Casimir bounds for spins 1/2 and 1 on a triangle with a dangling site

Sites 1, 2, 4 have spin s = 1/2; site 3 has spin s = 1. H = Σ J Sᵢ·Sⱼ over 4 bonds:
J = 4 on 3–4
J = 2 on 1–3, 2–3
J = 1 on 1–2
Bound E₀, the lowest of its 24 energies, by splitting H into solvable pieces.

Bounds are rounded outwards (lower ones down, upper ones up). Gaps, the slack and its shares come from the printed numbers.

If H is a sum of pieces, E₀ is at least the sum of their lowest eigenvalues. S(A) sums the spins on the sites A, so S(A)² = Σ s(s+1) + 2Σ Sᵢ·Sⱼ. Two such spins of sizes a and b, coupled to c (written a ⊗ b → c), have S(A)·S(B) = [c(c+1) − a(a+1) − b(b+1)]/2. Images are under (1 2).

Minimizing each bond, E₀ ≥ −(1/2)×(1/2 + 1) − 2×2×(1/2)×(1 + 1) − 4×(1/2)×(1 + 1) = −8.75. That would need S₁·S(2,3) = −0.75 − 1 = −1.75, below its minimum −1.25.

A star is a site with some of its neighbours. A linear program shares the couplings among stars:
  1.5 S₃·S(1,2,4) ≥ −1.5×1×(3/2 + 1) = −3.75
  0.5 S₁·S(2,3) ≥ −0.5×(1/2)×(3/2 + 1) = −0.625; likewise S₂·S(1,3)
  2.5 S₃·S₄ ≥ −2.5×(1/2)×(1 + 1) = −2.5
Pairs in several pieces get their full J: 2×0.5 = 1 on 1–2; 1.5 + 0.5 = 2 on 1–3; 2.5 + 1.5 = 4 on 3–4 (and pairs equivalent by symmetry). So E₀ ≥ −3.75 − 2×0.625 − 2.5 = −7.5. No weights do better: ⟨Sᵢ·Sⱼ⟩ = −0.5 on 1–2; −0.75 on 1–3, 2–3; −1 on 3–4 obeys all such inequalities at this energy. But it makes S(1,2,3)² = 3.5 + 2×(−0.5 − 2×0.75) = −0.5, below its minimum 0.

Adding triangles:
  S₃·S(1,2,4) ≥ −1×(3/2 + 1) = −2.5
  0.5 S(1,2,3)² ≥ 0
  3 S₃·S₄ ≥ −3×(1/2)×(1 + 1) = −3
Pairs in several pieces get their full J: 2×1 = 2 on 1–3; 3 + 1 = 4 on 3–4. Subtract the squares' s(s+1) terms, 0.5×2 + 1×0.75 = 1.75. So E₀ ≥ −2.5 − 3 − 1.75 = −7.25.

S(A)², S(B)² and S(A)·S(B) commute, so mixed pieces are solvable too, bonded or not:
  2 S₃·S(1,2,4) + 0.5 S(1,2,4)² is least at 1 ⊗ 3/2 → 1/2: 2×(−2.5) + 0.5×3.75 = −3.125
  −S₁·S₄ ≥ −(1/2)×(1/2) = −0.25; likewise S₂·S₄
  2 S₃·S₄ ≥ −2×(1/2)×(1 + 1) = −2
Pairs in several pieces get their full J: 1 − 1 = 0 on 1–4; 2×2 = 4 on 3–4 (and pairs equivalent by symmetry). Subtract the squares' s(s+1) terms, 1.5×0.75 = 1.125. So E₀ ≥ −3.125 − 2×0.25 − 2 − 1.125 = −6.75.

Any state's mean energy bounds E₀ from above. A collinear state with 3 down frustrates 1–2 and gives −2 − 2×1 + 0.25 = −3.75. In a coupled state Sᵢ acts as gᵢS(A) (projection theorem), with g = 1 at first. Joining A to B adds the energy K times the product S(A)·S(B), where K = Σ J gᵢgⱼ over the bonds between them:
  Align S(1,2,4) to 3/2: g = 1/3, inner bonds 1×0.25 = 0.25.
  S(1,2,4) with S₃, 3/2 ⊗ 1 → 1/2: product (0.75 − 3.75 − 2)/2 = −2.5, K = 2×2×(1/3) + 4×(1/3) = 8/3, energy −20/3.
So E₀ ≤ 0.25 − 20/3 = −77/12, with S = 1/2.

method | certified E₀ | relative gap to −6.57842
4 bonds | ≥ −8.7500 | 33%
+ 6 stars | ≥ −7.5000 | 14%
+ 1 triangle | ≥ −7.2500 | 10%
4 pieces as above | ≥ −6.7500 | 2.6%
SDP, ⟨O†O⟩ ≥ 0 for O linear in the spins (4 moments, <0.1 s) | ≥ −9.0480 | 38%
SDP, O quadratic (8 moments, <0.1 s) | ≥ −6.57843 | <0.001%
collinear | ≤ −3.7500 | 43%
coupled | ≤ −6.4166 | 2.5%
diagonalization (blocks ≤ 3, <0.1 s) | −6.57843 to −6.57842 | 0

Uncertified ⟨Sᵢ·Sⱼ⟩, averaged over images, in the ground state (coupled state in brackets): 0.250 (0.250) on 1–2, −0.750 (−0.833) on 1–3, −0.957 (−0.833) on 3–4. The last split's slack, −6.57842 + 6.75 = 0.17158, divides among its pieces by how far their means in that state (from unrounded correlations) exceed their minima:
piece | mean | minimum | share with images
2 S₃·S₄ | −1.914 | −2 | 50%
2 S₃·S(1,2,4) + 0.5 S(1,2,4)² | −3.082 | −3.125 | 25%
−S₁·S₄ | −0.2286 | −0.25 | 25%

Diagonalization finds S = 1/2 for the ground state. It puts other total spins, led by 3/2, above −2.9861, so at least 3.59232 higher.